Temple and Schur bounds for Fe₃ as a sulfide-bridged triangle

Sites 1, 2 are Fe²⁺ (s = 2); site 3 is Fe³⁺ (s = 5/2). H = Σ J Sᵢ·Sⱼ over 3 bonds (model values, cm⁻¹):
J = 300 on 2–3
J = 250 on 1–3
J = 150 on 1–2
Bound E(S), the lowest energy of total spin S, and find the ground state's spin.

Bounds are rounded outwards (lower ones down, upper ones up), and the squared elements w and the terms of Schur's sum are rounded up. Errors and differences come from the printed numbers.

With S(…) summing spins, H is H₀ = 150 S₁·S₂ + 250 S(1,2)·S₃ plus V = 50 S₂·S₃. If S(1,2) has spin a, H₀ has Kambe's levels ε = −50 a(a+1) + 125 S(S+1) − 1993.75. Also 50 S₂·S₃ ≥ −50×2×(5/2 + 1) = −350.

By Weyl, a sector's nth level is at least its nth ε − 350; ρ is this bound for n = 2. Its first Kambe state has ⟨H⟩ = η ≥ E, where each bond of V adds J × projection factors × the dot product of the groups it joins. V's squared elements w to other states follow from 6j symbols, and only nonzero ones are listed. Temple gives E ≥ η − Σw/(ρ − η) if η < ρ. The Schur complement gives E ≥ L if L < ρ and Σ w/(ε − 350 − L) ≤ η − L.

S = 3/2, 4 multiplets: a = 4 at ε = −2525, 3 at −2125, 2 at −1825, 1 at −1625.
  η = −2525 + 50×(1/2)×(−25/2) = −2837.5, and ρ = −2475.
  To a = 3 at −2125: w = 50²×135/112 < 3014
  Temple: E ≥ −2837.5 − 3014/362.5 ≥ −2845.82.
  Schur: L = −2845.64 works, as 3014/370.64 ≤ 8.132 ≤ 8.14.

S = 1/2, 2 multiplets: a = 3 at ε = −2500, 2 at −2200.
  η = −2500 + 50×(1/2)×(−10) = −2750, and ρ = −2550.
  To a = 2 at −2200: w = 50²×1 = 2500
  Temple: E ≥ −2750 − 2500/200 ≥ −2762.50.
  Schur: L = −2761.81 works, as 2500/211.81 ≤ 11.804 ≤ 11.81.

Diagonalization certifies −2843.5809 ≤ E(3/2) ≤ −2843.5808. Errors from that upper end, relative to η − E ≈ −2837.5 + 2843.5808 = 6.0808, with Schur and Ritz keeping the lowest Kambe states exactly:
  Weyl: ≥ −2875 (517%)
  Temple: ≥ −2845.82 (37%)
  1 state: ≥ −2845.64 (34%), ≤ −2837.5 (100%)
  2 states: ≥ −2843.620 (0.64%), ≤ −2843.45 (2.2%)
  3 states: ≥ −2843.5814 (<0.01%), ≤ −2843.5790 (0.030%)
Second-order perturbation theory, −2837.5 − 3014/400 ≈ −2845.04, is too low by 24% of η − E.

For other spins Weyl gives E(5/2) ≥ −2250 from a = 4, E(7/2) ≥ −1375 from a = 4, E(9/2) ≥ −250 from a = 4, and no less for the rest. So S = 3/2 is lowest, by between −2761.81 + 2843.5808 = 81.7708 and −2750 + 2843.5809 = 93.5809 cm⁻¹.